Bounds from concavity in the extended Hubbard model on the two-leg ladder at n = 1

Spin-½ electrons move on an infinite one-dimensional lattice with sites A and B in each cell. Each cell's bonds, with the far end's cell offset in brackets, are of two types:
  α (legs): A–A(1), B–B(1), with t = 1
  β (rungs): A–B, with t = 2
Each site has three bonds.

  H = Σ_bonds [−t T_ij + V q_i q_j] + Σ_sites (U/2) q_i²,

with T_ij = Σ_σ (c†_iσ c_jσ + h.c.) and q_i = n_i − 1. Here V = 1.5 and U = 1. There is n = 1 electron per site, and e is the ground-state energy per site. Let x = 2 be the hopping on the β bonds. What do energy bounds at other values of x prove about w = ⟨∂H/∂x⟩ per site, in any ground state at x = 2?

Bounds on e and w are rounded outwards (lower ones down, upper ones up). Gaps come from the printed numbers.

Here w = −0.5⟨T_ij on β bonds⟩, averaged over equivalent terms. The ground state at x = 2 is a trial state at any other x, so e(x) ≤ e(2) + (x − 2)w. A lower bound at a larger x therefore limits w from below, and one at a smaller x from above.

Lower bounds come from Anderson's argument. In a symmetry-averaged state equivalent terms have equal means, so one cell of H has the same mean as any cluster operator h with the same total coefficient for each type of term. That mean is at least the lowest level of h over all particle numbers. All sites are equivalent. The coefficients are optimized on the sites A0 B0 A1 B1, and then on A0 B0 A1 B1 A2 B2 A3 B3, there with T_ij and S_i·S_j allowed on further pairs (S_i the spin at i), in 3 s a point. Sites are named by position, so B1 is site B of cell 1. Upper bounds are from matrix-product states of bond dimension up to 56. The gap between the two is given relative to the energy that the upper bound gains over uncorrelated sites, filled at random so as to minimize just the on-site terms. These have energy 0.

At x = 2, with sites numbered from 1 as listed, the coefficients on four sites round to
  h = −2(T_13 + T_24)/2 − 2(T_12 + T_34)/2 + (q_1² + q_2² + q_3² + q_4²)/4 + 3(q_1 q_3 + q_2 q_4)/2 + 1.5(q_1 q_2 + q_3 q_4)/2.
With 0, 1, 2, … electrons the lowest levels are about 5.50, 1.00, −2.86, −4.37, −5.702, −4.37, −2.86, 1.00, 5.50. The proved minimum gives e ≥ −5.7018/2 = −2.8509.

At x = 4, the coefficients on four sites round to
  h = −2(T_13 + T_24)/2 − 4(T_12 + T_34)/2 + (q_1² + q_2² + q_3² + q_4²)/4 + 3(q_1 q_3 + q_2 q_4)/2 + 1.5(q_1 q_2 + q_3 q_4)/2.
The levels are about 5.50, 0.00, −4.84, −7.01, −8.611, −7.01, −4.84, 0.00, 5.50. The proved minimum gives e ≥ −8.6113/2 ≥ −4.3057.

The table's other lower bounds, including all those on 8 sites, come from separate certificates that are not shown. Unless stated otherwise, what follows uses the better lower bound in each row.
x | lower bound, 4 sites | lower bound, 8 sites | upper bound | gap
0 | −2.7007 | −2.0656 | – | –
0.5 | −2.7053 | −2.0947 | – | –
1 | −2.7214 | −2.1845 | −2.1759 | 0.40%
1.5 | −2.7594 | −2.3393 | – | –
2 | −2.8509 | −2.5690 | −2.5620 | 0.27%
3 | −3.4195 | −3.2942 | – | –
4 | −4.3057 | −4.2230 | −4.2150 | 0.19%
6 | −6.2317 | −6.1806 | – | –
8 | −8.2018 | −8.1645 | – | –

The chords from x = 2 are:
  to 0: w ≤ (−2.5620 + 2.0656)/2 ≤ −0.248
  to 0.5: w ≤ (−2.5620 + 2.0947)/1.5 ≤ −0.311
  to 1: w ≤ (−2.5620 + 2.1845) ≤ −0.377
  to 1.5: w ≤ (−2.5620 + 2.3393)/0.5 ≤ −0.445
  to 3: w ≥ (−3.2942 + 2.5620) ≥ −0.733
  to 4: w ≥ (−4.2230 + 2.5620)/2 ≥ −0.831
  to 6: w ≥ (−6.1806 + 2.5620)/4 ≥ −0.905
  to 8: w ≥ (−8.1645 + 2.5620)/6 ≥ −0.934
So −0.733 ≤ w ≤ −0.445, from x = 3 and 1.5. The trial state has −0.527 (uncertified). With four sites the range is −0.858 to 0.070.

At x = 1 the best chords go to 1.5 and 0.5: w ≥ (−2.3393 + 2.1759)/0.5 ≥ −0.327 and w ≤ (−2.1759 + 2.0947)/0.5 ≤ −0.162, against −0.252 in the trial state.
At x = 4 the best chords go to 6 and 3: w ≥ (−6.1806 + 4.2150)/2 ≥ −0.983 and w ≤ (−4.2150 + 3.2942) ≤ −0.920, against −0.968 in the trial state.
Thus w falls by at least 0.593 from x = 1 to 4. Concavity also fills in the table: e(2.5) is at least the average of −2.5690 and −3.2942, so at least −2.9316, and at most −2.5620 + 0.5 × (−0.445) ≤ −2.7845.